Stretching zero-point energy of dichlorodifluoromethane

Consider the 4 bonds of dichlorodifluoromethane (SMILES FC(F)(Cl)Cl), leaving out all other motion: 1 and 2 are C–Cl (1.780 Å, a = 1.72 Å⁻¹); 3 and 4 are C–F (1.329 Å, a = 2.16 Å⁻¹). With Δrᵢ a bond's extension and aᵢ its Morse parameter, let xᵢ = aᵢΔrᵢ ∈ ℝ, pᵢ = −i∂/∂xᵢ and yᵢ = 1 − exp(−xᵢ). Wilson's kinetic matrix and B3LYP/def2-SVP force constants, rounded and without couplings under 0.4%, give symmetric matrices g and f. In cm⁻¹, H = p·gp + y·fy, with

p·gp = 5.582(p₁² + p₂²) + 10.69(p₃² + p₄²) − 3.044p₁p₂ − 3.447(p₁p₃ + p₁p₄ + p₂p₃ + p₂p₄) − 4.085p₃p₄,
y·fy = 27560(y₁² + y₂²) + 34760(y₃² + y₄²) + 7101y₁y₂ + 8114(y₁y₃ + y₁y₄ + y₂y₃ + y₂y₄) + 8999y₃y₄.

Bound its lowest eigenvalue E. All claims are about this model, not about experiment.

Bounds, including any figure marked "at least", are rounded outwards (lower ones down, upper ones up); within lower bounds, ε and d·η/2 are rounded up, and the bonds' energies down, while the full N is shrunk slightly. The percentages below come from the printed numbers.

Uncoupled, each bond would be a Morse oscillator with energy √(gᵢᵢfᵢᵢ) − gᵢᵢ/4, in all 2·390.829 + 2·606.905 = 1995.468. Since |2gᵢⱼpᵢpⱼ| ≤ ε(gᵢᵢpᵢ² + gⱼⱼpⱼ²) for ε = |gᵢⱼ|/√(gᵢᵢgⱼⱼ), and likewise for f, paying for the cross terms leaves the shares (0.279, 0.279, 0.36, 0.36) of the gᵢᵢ and (0.607, 0.607, 0.606, 0.606) of the fᵢᵢ. So E ≥ 2·161.02 + 2·283.75 = 889.54, and with one quantum in bond 1 the next level is at least 1209.24.

Completing a square with any vector field F(x) gives p·gp ≥ div F − F·g⁻¹F. Take F = N(y − η) for a matrix N with diagonal d, so that div F = Σdᵢ(1 − yᵢ), and put η = f⁻¹d/2. What remains is a quadratic form, and

E ≥ tr N − d·η/2 whenever f − Nᵀg⁻¹N ⪰ 0.

For N = diag(240.1, 240.1, 437.5, 437.5) that matrix has the pivots 12800, 12000, 7620, 22.0, and E ≥ 1355.2 − 2.82. The choice N = √(gf) makes the matrix vanish. Its trace is half the sum of the harmonic frequencies 572.1, 826.0, 1145.5, 1241.4, which before their rounding is at least 1892.50. It has d = (359.13, 359.13, 587.12, 587.12) and η = (0.00404, 0.00404, 0.00664, 0.00664), whose unrounded values give d·η/2 ≤ 5.36. A rounded version that passes the test exactly is N = [359.13, −53.86, −59.61, −59.61; −53.86, 359.13, −59.61, −59.61; −21.58, −21.58, 587.11, −33.6; −21.58, −21.58, −33.6, 587.11], which gives 1887.12.

From above, take the product of exp(−bᵢ(1 − mᵢ)xᵢ + bᵢyᵢ), with b = (70.27, 70.27, 57.02, 57.02) and means ⟨y⟩ = m = (0.00452, 0.00452, 0.00683, 0.00683). Its energy is 995.85 (kinetic) + 995.88 (variances) + 5.94 (m·fm). Ritz's method multiplies it by polynomials in y. Each distance below is to the best opposite bound, 1887.14 or 1887.51, relative to the anharmonic correction 5.36.

method | bound | distance | time
N diagonal | ≥ 1352.38 | 9980% | 20 ms
N full (16 entries) | ≥ 1887.14 | 6.9% | 4 ms
degree 0 (1 function) | ≤ 1997.7 | 2060% | 30 ms
degree 2 (15 functions) | ≤ 1902.9 | 294% | 30 ms
degree 4 (70 functions) | ≤ 1890.0 | 53% | 30 ms
degree 6 (210 functions) | ≤ 1887.94 | 15% | 50 ms
degree 8 (495 functions) | ≤ 1887.59 | 8.4% | 50 ms
degree 12 (1820 functions) | ≤ 1887.51 | 6.9% | 90 ms

Temple's inequality cannot start, since 1209.24 is 678 below the trial energy. So 1887.14 ≤ E ≤ 1887.51 for dichlorodifluoromethane, and the uncoupled value is too high by at least 100.

Forcing some entries of N to zero, and maximizing its trace again, shows what the 3 kinds of pair with the largest |NᵢⱼNⱼᵢ| are worth; the loss is the fall in the lower bound. Couplings are relative to the geometric mean of the diagonal, and the correlation of the y's is the Ritz state's.

pairs | bonds | in g | in f | correlation | loss
(1,2) | C–Cl, C–Cl | −0.273 | 0.129 | −0.210 | 93
(1,3) (1,4) (2,3) (2,4) | C–Cl, C–F | −0.223 | 0.131 | −0.168 | 180
(3,4) | C–F, C–F | −0.191 | 0.129 | −0.148 | 55

Gaps and ratios use the printed bounds unless stated. Intermediate decimals and uncertified values are each rounded from full precision. The final lower bound is that of the full N, kept to eight decimals. The rounded N that is printed proves less.